An exotic atom with one p̄, one K⁻ and one μ⁻ around a charge 10

One p̄, one K⁻ and one μ⁻, with masses rounded to 9, 14/3 and 1, move in the continuum around a fixed point charge, with Coulomb forces alone: H = Σ (pᵢ²/(2mᵢ) − 10/rᵢ) + Σ 1/rᵢⱼ. Bound the lowest energy E.

Final and intermediate bounds are rounded outwards (lower ones down, upper ones up). Gaps come from the printed bounds.

1. No repulsion. The 1s orbitals have exponents 90, 140/3 and 10 and energies −450, −700/3 and −50, so E ≥ −450 − 700/3 − 50 = −2200/3 ≥ −733.34.

2. Pair projections. By Cauchy–Schwarz, 1/rᵢⱼ is at least 1/⟨rᵢⱼ⟩ times the projector on both being in 1s. For 1s exponents a and b, ⟨r⟩ = 3/(2a) + 3/(2b) − (3a² + 7ab + 3b²)/(2(a + b)³). With lengths in units of 1/10:
p̄K⁻: ⟨r⟩ = 3/18 + 3/(28/3) − (3·9² + 7·9·(14/3) + 3·(14/3)²)/(2·(41/3)³) ≤ 0.3702, and 10/0.3702 ≥ 27.012
p̄μ⁻: ⟨r⟩ = 3/18 + 3/2 − (3·9² + 7·9 + 3·1²)/(2·10³) ≤ 1.513, and 10/1.513 ≥ 6.609
K⁻μ⁻: ⟨r⟩ = 3/(28/3) + 3/2 − (3·(14/3)² + 7·(14/3) + 3·1²)/(2·(17/3)³) ≤ 1.544, and 10/1.544 ≥ 6.476
Leaving 1s costs at least 337.5 for p̄, 175 for K⁻ and 37.5 for μ⁻. The projectors commute, so it's enough to list the extra energy by how many of each species stay in 1s:
(1, 1, 1): 27.012 + 6.609 + 6.476 = 40.097
(1, 1, 0): 37.5 + 27.012 = 64.512
(1, 0, 1): 175 + 6.609 = 181.609
(0, 1, 1): 337.5 + 6.476 = 343.976
In all other cases the excitations alone cost more than the first row. The least is at (1, 1, 1), so E ≥ −2200/3 + 40.097 ≥ −693.24.

3. A trial state. The orbital e^(−ar) has ⟨p²⟩ = a² and ⟨1/r⟩ = a, and repels e^(−br) by ab(a² + 3ab + b²)/(a + b)³. Use e^(−89r) for p̄, e^(−44r) for K⁻ and e^(−8r) for μ⁻.
p̄: 89²/18 − 10·89 ≤ −449.94
K⁻: 44²/(28/3) − 10·44 ≤ −232.57
μ⁻: 8²/2 − 10·8 = −48
p̄K⁻: ⟨1/r⟩ = 89·44·(89² + 3·89·44 + 44²)/133³ ≤ 35.962
p̄μ⁻: ⟨1/r⟩ = 89·8·(89² + 3·89·8 + 8²)/97³ ≤ 7.896
K⁻μ⁻: ⟨1/r⟩ = 44·8·(44² + 3·44·8 + 8²)/52³ ≤ 7.651
E ≤ −449.94 − 232.57 − 48 + 35.962 + 7.896 + 7.651 ≤ −679.00.

Result: −693.24 ≤ E ≤ −679.00. The gap is 26.2% of the trial energy's rise above step 1, 54.34. The trial orbitals correspond to charges of about 9.89 for p̄, 9.43 for K⁻ and 8.00 for μ⁻.

Second case. One p̄, one K⁻ and one μ⁻, with masses rounded to 9, 14/3 and 1, move in the continuum around a fixed point charge, with Coulomb forces alone: H = Σ (pᵢ²/(2mᵢ) − 12/rᵢ) + Σ 1/rᵢⱼ.

1. No repulsion. The 1s orbitals have exponents 108, 56 and 12 and energies −648, −336 and −72, so E ≥ −648 − 336 − 72 = −1056.

2. Pair projections. With lengths in units of 1/12:
p̄K⁻: ⟨r⟩ = 3/18 + 3/(28/3) − (3·9² + 7·9·(14/3) + 3·(14/3)²)/(2·(41/3)³) ≤ 0.3702, and 12/0.3702 ≥ 32.414
p̄μ⁻: ⟨r⟩ = 3/18 + 3/2 − (3·9² + 7·9 + 3·1²)/(2·10³) ≤ 1.513, and 12/1.513 ≥ 7.931
K⁻μ⁻: ⟨r⟩ = 3/(28/3) + 3/2 − (3·(14/3)² + 7·(14/3) + 3·1²)/(2·(17/3)³) ≤ 1.544, and 12/1.544 ≥ 7.772
Leaving 1s costs at least 486 for p̄, 252 for K⁻ and 54 for μ⁻.
(1, 1, 1): 32.414 + 7.931 + 7.772 = 48.117
(1, 1, 0): 54 + 32.414 = 86.414
(1, 0, 1): 252 + 7.931 = 259.931
(0, 1, 1): 486 + 7.772 = 493.772
In all other cases the excitations alone cost more than the first row. The least is at (1, 1, 1), so E ≥ −1056 + 48.117 ≥ −1007.89.

3. A trial state. Use e^(−107r) for p̄, e^(−53r) for K⁻ and e^(−10r) for μ⁻.
p̄: 107²/18 − 12·107 ≤ −647.94
K⁻: 53²/(28/3) − 12·53 ≤ −335.03
μ⁻: 10²/2 − 12·10 = −70
p̄K⁻: ⟨1/r⟩ = 107·53·(107² + 3·107·53 + 53²)/160³ ≤ 43.296
p̄μ⁻: ⟨1/r⟩ = 107·10·(107² + 3·107·10 + 10²)/117³ ≤ 9.861
K⁻μ⁻: ⟨1/r⟩ = 53·10·(53² + 3·53·10 + 10²)/63³ ≤ 9.537
E ≤ −647.94 − 335.03 − 70 + 43.296 + 9.861 + 9.537 ≤ −990.27.

Result: −1007.89 ≤ E ≤ −990.27. The gap is 26.8% of the trial energy's rise above step 1, 65.73. The trial orbitals correspond to charges of about 11.9 for p̄, 11.4 for K⁻ and 10.0 for μ⁻. Each particle outside 1s adds at least 38.2 in step 2, where (1, 1, 0) is the cheapest of all cases, so their mean number in the ground state is at most 17.62/38.2 ≤ 0.47.

Third case. One p̄, one K⁻ and one μ⁻, with masses rounded to 9, 14/3 and 1, move in the continuum around a fixed point charge, with Coulomb forces alone: H = Σ (pᵢ²/(2mᵢ) − 30/rᵢ) + Σ 1/rᵢⱼ.

1. No repulsion. The 1s orbitals have exponents 270, 140 and 30 and energies −4050, −2100 and −450, so E ≥ −4050 − 2100 − 450 = −6600.

2. Pair projections. With lengths in units of 1/30:
p̄K⁻: ⟨r⟩ = 3/18 + 3/(28/3) − (3·9² + 7·9·(14/3) + 3·(14/3)²)/(2·(41/3)³) ≤ 0.3702, and 30/0.3702 ≥ 81.03
p̄μ⁻: ⟨r⟩ = 3/18 + 3/2 − (3·9² + 7·9 + 3·1²)/(2·10³) ≤ 1.513, and 30/1.513 ≥ 19.82
K⁻μ⁻: ⟨r⟩ = 3/(28/3) + 3/2 − (3·(14/3)² + 7·(14/3) + 3·1²)/(2·(17/3)³) ≤ 1.544, and 30/1.544 ≥ 19.43
Leaving 1s costs at least 3037.5 for p̄, 1575 for K⁻ and 337.5 for μ⁻.
(1, 1, 1): 81.03 + 19.82 + 19.43 = 120.28
(1, 1, 0): 337.5 + 81.03 = 418.53
(1, 0, 1): 1575 + 19.82 = 1594.82
(0, 1, 1): 3037.5 + 19.43 = 3056.93
In all other cases the excitations alone cost more than the first row. The least is at (1, 1, 1), so E ≥ −6600 + 120.28 ≥ −6479.8.

3. A trial state. Use e^(−270r) for p̄, e^(−137r) for K⁻ and e^(−28r) for μ⁻.
p̄: 270²/18 − 30·270 = −4050
K⁻: 137²/(28/3) − 30·137 ≤ −2099.0
μ⁻: 28²/2 − 30·28 = −448
p̄K⁻: ⟨1/r⟩ = 270·137·(270² + 3·270·137 + 137²)/407³ ≤ 111.18
p̄μ⁻: ⟨1/r⟩ = 270·28·(270² + 3·270·28 + 28²)/298³ ≤ 27.53
K⁻μ⁻: ⟨1/r⟩ = 137·28·(137² + 3·137·28 + 28²)/165³ ≤ 26.53
E ≤ −4050 − 2099.0 − 448 + 111.18 + 27.53 + 26.53 ≤ −6431.7.

Result: −6479.8 ≤ E ≤ −6431.7. The gap is 28.6% of the trial energy's rise above step 1, 168.3. The trial orbitals correspond to charges of about 30.0 for p̄, 29.4 for K⁻ and 28.0 for μ⁻. Each particle outside 1s adds at least 298 in step 2, where (1, 1, 0) is the cheapest of all cases, so their mean number in the ground state is at most 48.1/298 ≤ 0.17.